Josephson array at offset charge 1/2 on the plane of coupled ladders: moment bootstrap

On the infinite plane of coupled ladders (a square lattice whose horizontal bonds are, column by column, rungs and links), each site has a phase θ and an integer charge n = −i∂/∂θ. A site has 2 leg bonds, 1 rung bond and 1 link bond. With ν = n − 1/2 and θ_ij = θ_i − θ_j,
H = ½ Σ ν_i² − ¼ Σ_leg cos θ_ij − (1/16) Σ_rung cos θ_ij − 0.025 Σ_link cos θ_ij.
Bound the ground-state energy per site, e.

Bounds and proved ranges are rounded outwards (lower ends down, upper ends up). Gaps come from the rounded bounds.

A first lower bound is an uncertainty relation. Let C + iS = ¼ Σ_leg exp i(θ − θ_j) + (1/16) exp i(θ − θ_rung) + 0.025 exp i(θ − θ_link) around a site, so that C² + S² ≤ 2209/6400. For A = ν − i(2/3)S, A†A ≥ 0 reads ν² ≥ (2/3)C − (4/9)S². A site's energy is at least ½ν² − ½C ≥ (2/9)C² − (1/6)C − 2209/28800, so e ≥ −0.108. Using instead ν² ≥ 1/4 and C ≤ 0.5875 gives −0.16875.

Trial states give the upper bounds 0.0283 from a mean-field product with ⟨n⟩ = 0.50 and |⟨exp iθ⟩| = 0.64; 0.0186 from a product of clusters of 4 sites.

The bootstrap works with the moments of a large periodic lattice's ground state, which stays a ground state when averaged over the space group, complex conjugation, the global phase and (θ, ν) → (−θ, −ν). Let 1 be a neighbour of site 0 across a leg bond, 2 be a neighbour across a rung bond and 3 be a neighbour across a link bond, with a prime for another such neighbour, and average over the choices. Products are Weyl-ordered. Then
e = ½⟨ν²⟩ − ¼⟨cos(θ₀ − θ₁)⟩ − (1/32)⟨cos(θ₀ − θ₂)⟩ − 0.0125⟨cos(θ₀ − θ₃)⟩.
Minimizing this under constraints that the ground state obeys gives a lower bound. For any operators O, the matrix ⟨O†O′⟩ is positive (positivity), and ⟨[H, O]⟩ = 0 (stationarity). As no O can lower the energy, the matrix G(O, O′) = ½⟨O†[H, O′] + O′†[H, O]⟩ is positive too (stability). For example,
⟨[H, ν₀ exp i(θ₀ − θ₁)]⟩ = −1/8 − (1/8)⟨cos(θ₁ − θ₁′)⟩ − (1/32)⟨cos(θ₁ − θ₂)⟩ − 0.0125⟨cos(θ₁ − θ₃)⟩ − ⟨ν₀ν₁ cos(θ₀ − θ₁)⟩ + ⟨ν₀² cos(θ₀ − θ₁)⟩ + (1/8)⟨cos(2θ₀ − 2θ₁)⟩ + (1/8)⟨cos(2θ₀ − θ₁ − θ₁′)⟩ + (1/32)⟨cos(2θ₀ − θ₁ − θ₂)⟩ + 0.0125⟨cos(2θ₀ − θ₁ − θ₃)⟩ = 0
⟨[H, ν₀ exp i(θ₀ − θ₂)]⟩ = −1/32 − ¼⟨cos(θ₁ − θ₂)⟩ − 0.0125⟨cos(θ₂ − θ₃)⟩ − ⟨ν₀ν₂ cos(θ₀ − θ₂)⟩ + ⟨ν₀² cos(θ₀ − θ₂)⟩ + (1/32)⟨cos(2θ₀ − 2θ₂)⟩ + ¼⟨cos(2θ₀ − θ₁ − θ₂)⟩ + 0.0125⟨cos(2θ₀ − θ₂ − θ₃)⟩ = 0
G(ν, ν) = ¼⟨cos(θ₀ − θ₁)⟩ + (1/32)⟨cos(θ₀ − θ₂)⟩ + 0.0125⟨cos(θ₀ − θ₃)⟩
G(exp(iθ), exp(iθ)) = 1/2
G(ν exp(iθ), ν exp(iθ)) = 1/8 + (3/2)⟨ν²⟩ + ¼⟨cos(θ₀ − θ₁)⟩ + (1/32)⟨cos(θ₀ − θ₂)⟩ + 0.0125⟨cos(θ₀ − θ₃)⟩
G(exp(iθ), ν exp(iθ)) = 1/4 + ⟨ν²⟩

The first rung is positivity for the operators 1, ν₀, and ν_j and exp ±iθ_0j for the 4 neighbours j of site 0. Later rungs add stationarity and stability, which grow with the moments in use, and these groups of operators (not counting any that the first rung has):
phases (25 operators): exp iθ within three steps
far (32 operators): ν and exp iθ_ij on bonds with an end within one step
two-step (28 operators): exp iθ_ik for two-step paths ijk that contain site 0
doubles (44 operators): exp 2iθ_ij on bonds at site 0, and exp ±i(θ_ji + θ_jk) for paths ijk that contain site 0
kicks (26 operators): exp iθ_i times 1, ν_i, ν_j or exp iθ_ij on the same bonds
currents (16 operators): ν_i exp ±iθ_ij there
integers: ⟨O†N(N − 1)O′⟩ is positive for phase factors O, as N = n₀ or n₀ + n_j is a whole number
Each dual certificate is checked in interval arithmetic. Its residual is controlled by a priori bounds from ⟨ν²⟩ ≤ 0.84, which holds because e is at most the energy of n = 0.

Each row keeps the earlier constraints. Where there was a choice, the first column shows the gap that each candidate would leave, and the best was taken. Gaps to 0.0186 are relative to the best trial state's gain over the state n = 0, which is 1/8 − 0.0186 = 0.1064.
gap if added | added | moments | largest matrix | e ≥ | gap | seconds (other candidates excluded)
– | first rung | 22 | 14 | −0.0842 | 97% | 0.009
phases 97%, far 91%, two-step 83%, doubles 74%, kicks 66%, currents 66%, integers 74%, stationarity 97%, stability 97% | kicks | 78 | 26 | −0.0516 | 66% | 0.02
phases 62%, far 66%, two-step 64%, doubles 66%, currents 66%, integers 36%, stationarity 65%, stability 65% | integers | 156 | 26 | −0.0198 | 36% | 0.04
phases 29%, far 36%, two-step 36%, doubles 36%, currents 29%, stationarity 32%, stability 33% | currents | 160 | 30 | −0.0119 | 29% | 0.05
phases 21%, far 24%, two-step 22%, doubles 26%, stationarity 28%, stability 28% | phases | 244 | 46 | −0.0035 | 21% | 0.07
far 21%, two-step 20%, doubles 20%, stationarity 21%, stability 21% | two-step | 532 | 58 | −0.0022 | 20% | 0.2
far 19%, doubles 19%, stationarity 19%, stability 20% | doubles | 852 | 102 | −0.0019 | 19% | 0.5
far 19%, stationarity 19%, stability 19% | far | 1145 | 134 | −0.0016 | 19% | 1
stationarity 18%, stability 19% | stationarity | 1145 | 134 | −0.0010 | 18% | 1
– | stability | 1801 | 134 | −0.0007 | 18% | 6
The last rung has 179 stationarity equations. Its gap is 54% without integers, 21% without currents, 19% without two-step, 19% without doubles, 19% without far, 19% without stationarity and still 18% without any one of stability, kicks or phases.

Some optimal moments of the first and last rungs follow. They are uncertified, and quantities at an optimum use their unrounded values. Extremizing a moment on the last rung, with the energy held below the best trial state's, proves a range for it. A dash marks a first-rung moment that isn't in e, or a range that wasn't calculated.
moment | first rung | last rung | proved range
⟨ν²⟩ | 0.107 | 0.286 | 0.262 to 0.350
⟨cos(θ₀ − θ₁)⟩ | 0.48 | 0.50 | 0.38 to 0.55
⟨cos(θ₀ − θ₂)⟩ | 0.41 | 0.42 | −0.26 to 0.54
⟨cos(θ₀ − θ₃)⟩ | 0.393 | 0.363 | –
⟨ν₀ν₁⟩ | – | −0.087 | –
⟨cos(2θ₀ − 2θ₁)⟩ | – | 0.045 | –
At the last optimum, G(exp(iθ), ν exp(iθ))² ≤ G(exp(iθ), exp(iθ)) G(ν exp(iθ), ν exp(iθ)) reads 0.536² ≤ 0.500 × 0.697. In all, −0.0007 ≤ e ≤ 0.0186.

With kicks, integers, currents, phases and two-step added, at other Josephson couplings:
factor | e ≥ | trial state's e | ⟨ν²⟩
1/4 | 0.0973 | 0.1029 | 0.249 to 0.275
1/2 | 0.066 | 0.078 | 0.249 to 0.313
2 | −0.166 | −0.127 | 0.26 to 0.59
4 | −0.547 | −0.501 | 0.34 to 0.85